Relaxation rate of a birth–death process with mate-limited reproduction

A count n = 0, 1, 2, … rises by one at rate b(n) = 8 + 0.5n²/(n + 5) (inflow + mate-limited reproduction) and falls by one at rate d(n) = n + 0.1n(n − 1)(n − 2) (decay + three-body loss). Bound the generator's gap Δ, with no cut-off on n.

Bounds are rounded outwards (lower ones down, upper ones up), and the constant B in Hardy's inequality is rounded up. Percentages come from the printed bounds.

For any observable f, the differences f(n+1) − f(n) decay under a tridiagonal matrix whose row n is −d(n), a(n) = b(n) + d(n+1), −b(n+1). Constants drop out, so its lowest level is Δ. A positive trial vector with successive ratios v(n) gives Chen's Barta-type bound Δ ≥ inf κ(n), κ = a(n) − d(n)/v(n−1) − b(n+1)v(n).
With v = 1, κ = (3n⁴ + 30n³ + 62n² − 35n + 275)/[10(n + 5)(n + 6)], and runs 11/12, 67/84, 1.32, 2.47, 4.24, 291/44, …. Its least value is at n = 1, so Δ ≥ 67/84.

From π(n+1)/π(n) = b(n)/d(n+1), the equilibrium π runs 0.0028, 0.023, 0.091, 0.209, 0.280, 0.226, 0.116, 0.040, 0.0097, …, with median 4. Hardy's inequality gives Δ ≥ 1/(4B), where B is the largest product of a tail's probability and the resistance Σ1/(πb) between it and the median. From the unrounded π, the largest on each side are 0.1163 × 1.885 for n ≤ 2 and 0.3943 × 0.4017 for n ≥ 5. So Δ ≥ 1/(4 × 0.22) ≥ 1.13.

To force κ ≥ x, take p(n) = b(n+1)v(n) from the pivots p(n) = a(n) − x − b(n)d(n)/p(n−1):
n | b | d | a | p at x = 3.51, rounded down | at 3.52, up
0 | 8 | 0 | 9 | 5.49 | 5.48
1 | 97/12 | 1 | 121/12 | 5.1 | 5.089
2 | 58/7 | 2 | 416/35 | 5.126 | 5.11
3 | 8.5625 | 3.6 | 14.9625 | 5.439 | 5.411
4 | 80/9 | 6.4 | 179/9 | 5.919 | 5.856
5 | 9.25 | 11 | 27.25 | 6.549 | 6.355
6 | 106/11 | 18 | 414/11 | 7.64 | 6.823
7 | 241/24 | 28 | 6197/120 | 11.32 | 6.914
8 | 136/13 | 41.6 | 4541/65 | – | 3.397
9 | 305/28 | 59.4 | 2601/28 | – | −101
As p(7) ≥ b(8), continue with v = 1. Then κ(8 + j) − 3.51 ≥ (30j⁴ + 1260j³ + 18989j² + 119133j + 252228)/[100(j + 13)(j + 14)] ≥ 0, so Δ ≥ 3.51. The pivot −101 shows that a finite block has a level at or below 3.52, so Δ ≤ 3.52.

The same two tests, with x optimized:
pivots kept | tail v | Δ ≥ | Δ ≤ | width over the best upper bound | seconds
2 | 1 | 0.810 | 6.65 | 166% | 0.2
3 | 1 | 1.20 | 5.35 | 118% | 0.2
5 | 1 | 2.80 | 4.01 | 34% | 0.2
6 | 1 | 3.31 | 3.71 | 11% | 0.2
8 | 1 | 3.5124 | 3.530 | 0.50% | 0.2
9 | 1 | 3.51768 | 3.5200 | 0.066% | 0.2
11 | 1 | 3.51838 | 3.51841 | <0.001% | 0.2

So 3.51838 ≤ Δ ≤ 3.51841, a width of under 0.001% of the upper bound. Hardy reaches 32% of that bound, and v = 1 reaches 23%. The test function n has ⟨b⟩/Var n ≈ 8.979/2.054, about 1.24 times that bound (uncertified).